The curvature of the energy in N for hard-core bosons on two squares that share a corner

The bonds ⟨ij⟩ are 1–2, 1–3, 2–4, 3–4, 4–5, 4–6, 5–7, 6–7. N bosons, at most one to a site, have H = Σ [V nᵢnⱼ − t(bᵢ†bⱼ + bⱼ†bᵢ)]. With E(N) the lowest eigenvalue, is G = E(N + 1) + E(N − 1) − 2E(N) positive?
  (a) N = 5; t = 1; V = 8
  (b) N = 5; t = 2; V = −1

Bounds are rounded outwards (lower ones down, upper ones up). Percentages come from the rounded numbers as printed.

(a) Take N = 4. No off-diagonal element is positive, so by Perron–Frobenius some ground state is nonnegative and has every symmetry. Up to the site permutations (1 7)(2 5 3 6) and (2 3), the amplitudes (with their weights) are ψ₁ on 1111000 (2), ψ₂ on 1110100 (4), ψ₃ on 1110001 (2), ψ₄ on 1101100 (8), ψ₅ on 1101001 (4), ψ₆ on 1100110 (4), ψ₇ on 1100101 (4), ψ₈ on 1001110 (2), ψ₉ on 0111100 (4), ψ₁₀ on 0110110 (1). The weight w counts the configurations that share an amplitude. H is symmetric for the squared norm Σ wψ², and ⟨H⟩ = Σ wψ(Hψ)/Σ wψ². On the amplitudes, H acts as
  (Hψ)₁ = 32ψ₁ − 2ψ₂
  (Hψ)₂ = −ψ₁ + 16ψ₂ − ψ₃ − 2ψ₄
  (Hψ)₃ = −2ψ₂ + 16ψ₃ − 2ψ₅
  (Hψ)₄ = −ψ₂ + 24ψ₄ − ψ₅ − ψ₆ − ψ₉
  (Hψ)₅ = −ψ₃ − 2ψ₄ + 16ψ₅ − 2ψ₇ − ψ₈
  (Hψ)₆ = −2ψ₄ + 8ψ₆ − 2ψ₇ − ψ₈ − ψ₁₀
  (Hψ)₇ = −2ψ₅ − 2ψ₆ + 16ψ₇
  (Hψ)₈ = −2ψ₅ − 2ψ₆ + 16ψ₈ − 2ψ₉
  (Hψ)₉ = −2ψ₄ − ψ₈ + 24ψ₉ − ψ₁₀
  (Hψ)₁₀ = −4ψ₆ − 4ψ₉
For any positive ψ, the lowest level is a weighted average of the entry-by-entry ratios Hψ/ψ, as the overlap of ψ with that nonnegative ground state shows. So the least ratio is a lower bound (Barta), while ⟨H⟩ is an upper bound. ψ = (1, 1, 1, 1, 1, 5, 1, 1, 2, 38) gives Hψ = (30, 12, 12, 15, 10, −3, 4, 0, 7, −28), with ratios of about 30, 12, 12, 15, 10, −0.6, 4, 0, 3.5, −0.74. The least gives E(4) ≥ −14/19 ≥ −0.7369, and ⟨H⟩ = (60 + 48 + 24 + 120 + 40 − 60 + 16 + 56 − 1064)/(2 + 4 + 2 + 8 + 4 + 100 + 4 + 2 + 16 + 1444) = −380/793 ≤ −0.4791.

Take N = 5. The amplitudes (with their weights) are ψ₁ on 1111100 (4), ψ₂ on 1111001 (2), ψ₃ on 1110110 (2), ψ₄ on 1110101 (4), ψ₅ on 1101110 (4), ψ₆ on 1101101 (4), ψ₇ on 0111110 (1). Now
  (Hψ)₁ = 40ψ₁ − ψ₂ − ψ₃
  (Hψ)₂ = −2ψ₁ + 32ψ₂ − 2ψ₄
  (Hψ)₃ = −2ψ₁ + 16ψ₃ − 2ψ₄ − 2ψ₅
  (Hψ)₄ = −ψ₂ − ψ₃ + 24ψ₄ − 2ψ₆
  (Hψ)₅ = −ψ₃ + 32ψ₅ − 2ψ₆ − ψ₇
  (Hψ)₆ = −2ψ₄ − 2ψ₅ + 32ψ₆
  (Hψ)₇ = −4ψ₅ + 32ψ₇
ψ = (2, 1, 39, 5, 3, 1, 1) gives Hψ = (40, 18, 604, 78, 54, 16, 20), with ratios of about 20, 18, 15.49, 15.6, 18, 16, 20. The least gives E(5) ≥ 604/39 ≥ 15.4871, and ⟨H⟩ = (320 + 36 + 47112 + 1560 + 648 + 64 + 20)/(16 + 2 + 3042 + 100 + 36 + 4 + 1) ≤ 15.5452.

Take N = 6. The amplitudes (with their weights) are ψ₁ on 1111110 (2), ψ₂ on 1111101 (4), ψ₃ on 1110111 (1). Now
  (Hψ)₁ = 48ψ₁ − 2ψ₂
  (Hψ)₂ = −ψ₁ + 48ψ₂ − ψ₃
  (Hψ)₃ = −4ψ₂ + 32ψ₃
ψ = (1, 2, 31) gives Hψ = (44, 64, 984), with ratios of about 44, 32, 31.74. The least gives E(6) ≥ 984/31 ≥ 31.7419, and ⟨H⟩ = (88 + 512 + 30504)/(2 + 16 + 961) ≤ 31.7712.

Hence G ≥ 31.7419 − 0.7369 − 2·15.5452 = −0.0854 and G ≤ 31.7712 − 0.4791 − 2·15.4871 = 0.3179, a range of 1885% of the uncertified numerical value 0.0214. These bounds leave its sign open.

(b) Take N = 4. Up to the site permutations (1 7)(2 5 3 6) and (2 3), the amplitudes (with their weights) are ψ₁ on 1111000 (2), ψ₂ on 1110100 (4), ψ₃ on 1110001 (2), ψ₄ on 1101100 (8), ψ₅ on 1101001 (4), ψ₆ on 1100110 (4), ψ₇ on 1100101 (4), ψ₈ on 1001110 (2), ψ₉ on 0111100 (4), ψ₁₀ on 0110110 (1). Now
  (Hψ)₁ = −4ψ₁ − 4ψ₂
  (Hψ)₂ = −2ψ₁ − 2ψ₂ − 2ψ₃ − 4ψ₄
  (Hψ)₃ = −4ψ₂ − 2ψ₃ − 4ψ₅
  (Hψ)₄ = −2ψ₂ − 3ψ₄ − 2ψ₅ − 2ψ₆ − 2ψ₉
  (Hψ)₅ = −2ψ₃ − 4ψ₄ − 2ψ₅ − 4ψ₇ − 2ψ₈
  (Hψ)₆ = −4ψ₄ − ψ₆ − 4ψ₇ − 2ψ₈ − 2ψ₁₀
  (Hψ)₇ = −4ψ₅ − 4ψ₆ − 2ψ₇
  (Hψ)₈ = −4ψ₅ − 4ψ₆ − 2ψ₈ − 4ψ₉
  (Hψ)₉ = −4ψ₄ − 2ψ₈ − 3ψ₉ − 2ψ₁₀
  (Hψ)₁₀ = −8ψ₆ − 8ψ₉
ψ = (6, 11, 14, 17, 22, 23, 18, 26, 20, 29) gives Hψ = (−68, −130, −160, −203, −264, −273, −216, −312, −238, −344), with ratios of about −11.33, −11.82, −11.43, −11.94, −12, −11.87, −12, −12, −11.9, −11.86. The least gives E(4) ≥ −12, and ⟨H⟩ = (−816 − 5720 − 4480 − 27608 − 23232 − 25116 − 15552 − 16224 − 19040 − 9976)/(72 + 484 + 392 + 2312 + 1936 + 2116 + 1296 + 1352 + 1600 + 841) ≤ −11.9154.

Take N = 5. The amplitudes (with their weights) are ψ₁ on 1111100 (4), ψ₂ on 1111001 (2), ψ₃ on 1110110 (2), ψ₄ on 1110101 (4), ψ₅ on 1101110 (4), ψ₆ on 1101101 (4), ψ₇ on 0111110 (1). Now
  (Hψ)₁ = −5ψ₁ − 2ψ₂ − 2ψ₃
  (Hψ)₂ = −4ψ₁ − 4ψ₂ − 4ψ₄
  (Hψ)₃ = −4ψ₁ − 2ψ₃ − 4ψ₄ − 4ψ₅
  (Hψ)₄ = −2ψ₂ − 2ψ₃ − 3ψ₄ − 4ψ₆
  (Hψ)₅ = −2ψ₃ − 4ψ₅ − 4ψ₆ − 2ψ₇
  (Hψ)₆ = −4ψ₄ − 4ψ₅ − 4ψ₆
  (Hψ)₇ = −8ψ₅ − 4ψ₇
ψ = (16, 22, 31, 26, 32, 30, 33) gives Hψ = (−186, −256, −358, −304, −376, −352, −388), with ratios of about −11.625, −11.64, −11.55, −11.69, −11.75, −11.73, −11.76. The least gives E(5) ≥ −388/33 ≥ −11.7576, and ⟨H⟩ = (−11904 − 11264 − 22196 − 31616 − 48128 − 42240 − 12804)/(1024 + 968 + 1922 + 2704 + 4096 + 3600 + 1089) ≤ −11.6959.

Take N = 6. The amplitudes (with their weights) are ψ₁ on 1111110 (2), ψ₂ on 1111101 (4), ψ₃ on 1110111 (1). Now
  (Hψ)₁ = −6ψ₁ − 4ψ₂
  (Hψ)₂ = −2ψ₁ − 6ψ₂ − 2ψ₃
  (Hψ)₃ = −8ψ₂ − 4ψ₃
ψ = (25, 27, 34) gives Hψ = (−258, −280, −352), with ratios of about −10.32, −10.37, −10.35. The least gives E(6) ≥ −280/27 ≥ −10.3704, and ⟨H⟩ = (−12900 − 30240 − 11968)/(1250 + 2916 + 1156) ≤ −10.3547.

Hence G ≥ −10.3704 − 12 − 2·(−11.6959) = 1.0214 and G ≤ −10.3547 − 11.9154 − 2·(−11.7576) = 1.2451, a range of 20% of the numerical value 1.122. So G > 0, and at any chemical potential μ strictly between 0.3041 and 1.3255, E − μN is lower at N = 5 than at 4 or 6.